Torsional levels of 2-methoxypyridine

Let φ be the N–C–O–C dihedral angle of 2-methoxypyridine (SMILES COc1ccccn1). In cm⁻¹, on 2π-periodic functions,

H = −(d/dφ)F(d/dφ) + V, F = 1.17 − 0.03 cos φ + 0.08 cos 2φ,
V = 1669 − 793 cos φ − 841 cos 2φ + 61 cos 3φ − 79 cos 4φ − 17 cos 5φ.

V was fitted to MP2/def2-TZVP energies along a relaxed scan (rms error 8 cm⁻¹), and F to the inverse reduced moment of inertia; the rounded numbers define H. Let E₀ < E₁ < … be the levels whose states are even in φ. Bound the ground level E₀ and the spacings above it, and find what they prove about the shape of 2-methoxypyridine. All claims are about this model, not about experiment.

Bounds, including derived ones, the tabulated min U and any figure marked "at least" or "at most", are rounded outwards (lower ones down, upper ones up). Percentages come from the printed numbers.

Between 0° and 180°, V peaks at 111° (2640.7). The well at 0° has V = 0.000 and V″ = 5297.00, so its harmonic quantum is √(2·1.22000·5297.00) = 113.687 and its harmonic ground level 56.844. The well at 180° has V = 1498.000 and V″ = 3959.00, so its harmonic quantum is √(2·1.28000·3959.00) = 100.673 and its harmonic ground level 1548.337.

For any S(φ), Barta's inequality with exp S gives E₀ ≥ min U, where U = V − (FS′)′ − FS′². A cosine series S makes U a polynomial in cos φ, whose minimum is checked by Sturm's theorem.

S = 44.1 cos φ gives U ≈ 570.18 − 728.58 cos φ + 217.60 cos 2φ + 51.71 cos 3φ − 40.10 cos 4φ − 17.00 cos 5φ, with the minima 53.80 at 0° and 56.15 at 58°.

S = 37.82847 cos φ + 2.05097 cos 2φ gives a U with the minima 56.15947 at 0°, 56.15947 at 10° and 1460 at 180°.

S = 47.7135701 cos φ − 1.9085318 cos 2φ + 0.661589 cos 3φ gives a U with the minima 56.161166 at 4° and 56.161167 at 12°.

cosines in S | best min U found | distance to the upper bound 56.161180, relative to the zero-point energy 56.2 | time
1 | 53.8 | 4.2% | 100 ms
2 | 56.1594 | 0.0032% | 200 ms
3 | 56.161166 | 2.5×10⁻⁵% | 200 ms

Excited levels need another argument. Keep cos mφ for m ≤ M. Within the omitted waves H ≥ 1.08m², and only the first 5 of them couple back, so a finite matrix bounds every level from below. That floor passes E₉ only from m ≈ √(1548/1.08) = 37.9. The upper ends are Ritz values, and the results after this table use M = 56. Rows that would repeat the one above are left out.

M | E₀ | E₉ | time
16 | [−23, 57] | [571, 2006] | 20 ms
24 | [56.1592, 56.1618] | [971, 1742] | 20 ms
32 | [56.161179, 56.161181] | [1321, 1609] | 30 ms
40 | [56.161179, 56.161180] | [1547.651501, 1547.651502] | 40 ms

In this table Barta's bound with 3 cosines is passed at M = 32. The lowest harmonic level, 56.844, is too high by at least 0.68.

With E₁ in [276.1759, 276.1760], the spacing E₁ − E₀ is 220.01 to 220.02. The same truncation works in the other sector, where the bounds are subtracted before rounding. Among sin mφ, the lowest level is 111.23 to 111.24 above E₀. E₀ is about 2584.5 below the lowest peak, at 111°.

Which levels belong to the well at 180°? A Ritz vector's residual, over the certified distance to the neighbouring levels, bounds the error in any probability (Davis–Kahan), here by 0.001. The weights from 111° to 180°, with its symmetric images, are:

level | energy | weight
E₀ | [56.161179, 56.161180] | ≤ 0.001
E₁ | [276.1759, 276.1760] | ≤ 0.001
E₂ | [486.3516, 486.3517] | ≤ 0.001
E₆ | [1230.0002, 1230.0003] | ≤ 0.001
E₇ | [1392.5205, 1392.5206] | ≤ 0.001
E₈ | [1546.2981, 1546.2982] | ≤ 0.001
E₉ | [1547.651501, 1547.651502] | ≥ 0.999

The omitted levels, E₃ to E₅, have weights of at most 0.001. So E₉ is the first of these levels to lie mostly in that range, and it is below the well's rim, 2640.7. That conformer of 2-methoxypyridine is 1491.4 to 1491.5 cm⁻¹ above the ground level. Against the well at 0°, the minima alone would say 1498.00, and the harmonic levels 1491.49.

Gaps and ratios use the printed bounds unless stated. Intermediate decimals and uncertified values are each rounded from full precision, but the harmonic levels and the differences between wells use the printed ones.